Spectral gap of a quantum graph with 13 vertices and 19 wires

The wires are AB, AE, AH, BD, CF, EF, EH, GK, HJ of length 1; AC, BC, DE, DI, FG, GI, HI, JK, JL, KM of length 2. The Hamiltonian is −d²/dx², with ψ continuous and outgoing slopes that add up to zero at each vertex, so λ₁ = 0. Bound the gap λ₂. How far does it fall when a wire is cut at its midpoint?

Bounds are rounded outwards (lower ones down, upper ones up). Percentages and ratios come from the printed bounds.

Cutting JL or KM disconnects the graph, so rearrangement compares it only with an interval of the same length 29 (Nicaise): λ₂ ≥ π²/841 ≥ 0.0117.

From above, take ψ linear on each wire, with A = −3, B = −4, C = −4, D = −4, E = −3, F = −2, G = 3, H = −1, I = −1, J = 4, K = 7, L = 6, M = 11.

wire | ℓ | ∫ψ′² | ∫ψ | ∫ψ²
AB | 1 | 1 | −7/2 | 37/3
AC | 2 | 1/2 | −7 | 74/3
AE | 1 | 0 | −3 | 9
AH | 1 | 4 | −2 | 13/3
BC | 2 | 0 | −8 | 32
BD | 1 | 0 | −4 | 16
CF | 1 | 4 | −3 | 28/3
DE | 2 | 1/2 | −7 | 74/3
DI | 2 | 9/2 | −5 | 14
EF | 1 | 1 | −5/2 | 19/3
EH | 1 | 4 | −2 | 13/3
FG | 2 | 25/2 | 1 | 14/3
GI | 2 | 8 | 2 | 14/3
GK | 1 | 16 | 5 | 79/3
HI | 2 | 0 | −2 | 2
HJ | 1 | 25 | 3/2 | 13/3
JK | 2 | 9/2 | 11 | 62
JL | 2 | 2 | 10 | 152/3
KM | 2 | 8 | 18 | 494/3
all | 29 | 191/2 | −1/2 | 1429/3

With its mean removed, λ₂ ≤ (191/2)/(1429/3 − (−1/2)²/29) = 33234/165761 ≤ 0.2005.

On all such functions, ∫ψ′² − 0.18∫ψ² has the diagonal (3.2, 2.26, 1.7, 1.7, 3.2, 2.26, 1.7, 3.2, 1.14, 1.7, 1.7, 0.38, 0.38) and the off-diagonals −1.03 for ℓ = 1 and −0.56 for ℓ = 2. Of its pivots 3.20, 1.93, 1.32, 1.03, 2.07, 0.249, 0.443, −36.8, 1.80, 1.59, 1.07, 0.170, 0.063, one is negative, so these functions' gap exceeds 0.18. The rest of a general ψ vanishes at the vertices, adds its energy without a cross term, and costs at least π²/4. By Cauchy–Schwarz, 1/λ₂ ≤ 1/0.18 + 4/π², so λ₂ ≥ 0.1677. Dividing the wires into equal elements, the same two arguments give:

length | nodes | lower | upper | width/upper | time
1 | 23 | 0.1866 | 0.1903 | 1.9% | 1 ms
1/2 | 52 | 0.18713 | 0.18804 | 0.48% | 3 ms
1/4 | 110 | 0.18725 | 0.18749 | 0.13% | 7 ms
1/8 | 226 | 0.187289 | 0.187345 | 0.030% | 30 ms

On a wire of length ℓ, a solution of energy k² is fixed by its end values, which allows an exact count. The number of levels below k² is Σ⌊kℓ/π⌋ plus the number of negative Gaussian pivots of the vertex matrix with diagonal Σ cot kℓ and off-diagonals −1/sin kℓ.

Here every kℓ is below π, so only the pivots count.

k | pivots, A to M | count
0.43278 | 7.34, 4.41, 2.95, 2.28, 4.55, 0.094, −14.5, 48.7, 3.65, 3.54, 2.29, 0.322, 4.2×10⁻⁶ | 1
0.43279 | 7.34, 4.41, 2.95, 2.28, 4.55, 0.094, −14.5, 48.7, 3.65, 3.54, 2.29, 0.322, −8.7×10⁻⁵ | 2

The count alone gives 0.1872985 ≤ λ₂ ≤ 0.1873072, and its lower bound is 16 times the first one.

A cut only removes a constraint, so it cannot raise λ₂. The same count is repeated for each wire that lies on a loop.

cut | trial ψ at its vertices | new λ₂ ≥ | new λ₂ ≤ | change of midpoint
FG | −2, 3 | 0.12121 | 0.12122 | −35%
HJ | −1, 4 | 0.065388 | 0.065389 | −65%
GI | 3, −1 | 0.13783 | 0.13784 | −26%
GK | 3, 7 | 0.083874 | 0.083876 | −55%
DI | −4, −1 | 0.15560 | 0.15561 | −17%
JK | 4, 7 | 0.11328 | 0.11329 | −40%
AH | −3, −1 | 0.15938 | 0.15939 | −15%
CF | −4, −2 | 0.16322 | 0.16323 | −13%
EH | −3, −1 | 0.16936 | 0.16937 | −9.6%
AB | −3, −4 | 0.18054 | 0.18055 | −3.6%
AC | −3, −4 | 0.18613 | 0.18614 | −0.62%
DE | −4, −3 | 0.18428 | 0.18429 | −1.6%
EF | −3, −2 | 0.18505 | 0.18506 | −1.2%
AE | −3, −3 | 0.18613 | 0.18614 | −0.62%
BC | −4, −4 | 0.18703 | 0.18704 | −0.14%
BD | −4, −4 | 0.18466 | 0.18467 | −1.4%
HI | −1, −1 | 0.18723 | 0.18724 | −0.04%

Among these, the largest fall is 65%, for HJ.